Error bounds on the dipole moment μ_z of cyclopentadienone

Cyclopentadienone, C₅H₄O, is the planar ring C(O)–CH–CH–CH–CH, numbered 1 to 5 in that order, with O6 on C1. The ring atoms lie on a circle in the yz plane, with z pointing from its centre to C1 and numbers increasing from +z towards +y, and outside bonds are radial. Its bonds, and their symmetric copies, are C1–C2 = 1.51, C2–C3 = 1.35, C3–C4 = 1.49, C1–O6 = 1.21 and C–H = 1.09 Å. Ĥ is the Coulomb Hamiltonian of 6 π electrons (36 more are frozen) in 6 orbitals: π₁² π₂² π₃² of Hartree–Fock (RHF) in cc-pVDZ, and the 3 virtual π combinations closest to the STO-3G space. Its rounded integrals define a finite-basis problem, not the continuum one. Energies are in mEh, with totals counted from E(RHF) = −266.500 Eh. The Fock levels are π₁ −562 (37% on O6), π₂ −447 (28% on O6), π₃ −338 (33% each on C2 and C5), π₄ 112 (20% each on C1 and O6), π₅ 342 (33% each on C3 and C4) and π₆ 367 (43% on C1). Percentages are uncertified weights of orbitals on atoms and, below, of vectors in excitations i → a of the RHF determinant (only the largest are listed).

ψ is the lowest of 95 ¹A₁ states (in C₂v), and A is the dipole moment μ_z, Σqz over all charges q, about the centre of nuclear charge (in D). Operators are projected on these states. Atomic orbitals are the valence STO-3G functions, projected on the active orbitals and Löwdin-orthogonalized. Enclose ⟨A⟩ in ψ from the means E, a and standard deviations σ, Δ of Ĥ, A in trial states φ: configuration interaction truncated by excitation rank. A sharp floor under the second level may be used. Bounds are rounded outwards. Widths are taken from the printed bounds; other table entries, intermediate steps and diagnostics use unrounded values.

As an exception, ratios quoted in the text come from the printed numbers. Bounds on sin θ and the margin after ± are rounded up, and the worst-case cos θ down.

The one-electron matrix of A has the rounded eigenvalues −9.77, −4.16, 0.49, 0.52, 6.47, 6.5, and the frozen electrons add −0.68. Filling the unrounded ones from either end with 3 pairs gives A₋ = −27.6 ≤ A ≤ A₊ = 26.3. Shell by shell, RHF gives −0.681 (frozen electrons) − 2×4.385 (π₁) + 2×0.299 (π₂) + 2×2.599 (π₃) ≈ −3.65. The determinant's Δ² = 2×4.28² (π₂ → π₄) + 2×2.87² (π₃ → π₅) + 2×1.24² (π₁ → π₆) + … ≈ 7.53², and its σ² = 253² is 14% π₁ π₂ → π₄ π₆, 14% π₂ π₃ → π₄ π₅ and 9.0% π₃² → π₅². The second ¹A₁ level (28% π₃² → π₄²), rounded down, is β = 235. A verified Cholesky factorization of Ĥ − β plus a rank-one term proves that only ψ lies below it (this step needs the whole matrix, and is not timed below).

Write ψ = φ cos θ + χ sin θ, with χ ⊥ φ. Any admixture of levels above β adds to the spread of φ's energy, so (Temple, Eckart) tan θ ≤ σ/(β − E), which for CISD is 86.01/(235 + 77.6): at worst, sin θ = 0.266 and cos θ = 0.9639. If B ⪰ 0 has mean b in φ, Cauchy–Schwarz gives ⟨B⟩ ≥ ⟨ψ|B|φ⟩²/b ≥ (b cos θ − Δ sin θ)²/b for a positive bracket (Weinhold). Here a = −3.10 and Δ = 6.177. For B = A + 27.6 the bracket is 24.50×0.9639 − 6.177×0.266 = 21.97, so ⟨A⟩ ≥ −27.6 + 21.97²/24.50 ≈ −7.9. For B = 26.3 − A the bracket is 29.40×0.9639 − 6.177×0.266 = 26.70, so ⟨A⟩ ≤ 26.3 − 26.70²/29.40 ≈ 2.1. Without Δ, the bound a ± (A₊ − A₋) sin θ = −3.10 ± 14.4 is 2.9 times as wide.

The same steps for each trial state, with the milliseconds taken to find it, give:
φ | dimension | ms | E | σ | a | Δ | sin θ ≤ | lower | upper
RHF | 1 | <0.1 | 0.0 | 253 | −3.65 | 7.53 | 0.734 | −22.8 | 19.0
CISD | 31 | 0.3 | −77.6 | 86.0 | −3.10 | 6.18 | 0.266 | −7.9 | 2.1
CISDT | 64 | 0.3 | −78.0 | 84.2 | −3.07 | 6.15 | 0.260 | −7.8 | 2.0
CISDTQ | 89 | 0.4 | −82.6 | 14.4 | −3.01 | 6.00 | 0.0455 | −3.6 | −2.4
CISDTQ5 | 94 | 0.6 | −82.6 | 13.0 | −3.01 | 6.00 | 0.0410 | −3.6 | −2.4

⟨A⟩ is negative, as CISDTQ is the first to prove. The width at CISDTQ5 is 185% of 0.648, the distance from RHF's −3.653 to the uncertified true −3.005.

Diagonalization (uncertified) gives E₀ = −82.70 and ⟨A⟩ = −3.005, and locates the slack. For some of the trial states, the table compares the bound on sin θ that an exact E₀ would allow with the true value, and then shows what the error χ is made of and how much it changes ⟨A⟩:
φ | E − E₀ | Eckart's √((E − E₀)/(β − E₀)) | true sin θ | χ | cosine of χ and (A − a)φ | linear term, sin 2θ ⟨χ, Aφ⟩ | ⟨A⟩ − a
CISD | 5.1 | 0.13 | 0.064 | 76% quadruples | 0.11 | 0.090 | 0.099
CISDT | 4.7 | 0.13 | 0.060 | 88% quadruples | 0.080 | 0.059 | 0.067
CISDTQ | 0.091 | 0.017 | 0.0065 | 64% 6-fold excitations | 0.032 | 0.0025 | 0.0026
CISDTQ5 | 0.068 | 0.015 | 0.0053 | 97% 6-fold excitations | 0.019 | 0.0012 | 0.0013

At CISDT, the bound on sin θ is 4.3 times the truth: it allows for an error only 318 above E₀, while the root-mean-square excitation is 1420. For CISDT, (A − a)φ is 89% singles and χ mainly quadruples, and taking the two as parallel overstates the linear term 12-fold.

With CISDTQ5's sin θ ≤ 0.0410, other observables are bounded too:
observable | range | RHF | a | Δ | lower | upper
π population of C3, the number of electrons in its atomic orbital, averaged over its C₂v images | [0, 2] | 0.939 | 0.957 | 0.378 | 0.924 | 0.990
double occupancy of C4, n↑n↓ in its atomic π orbital, averaged over its C₂v images | [0, 1] | 0.22 | 0.145 | 0.241 | 0.125 | 0.166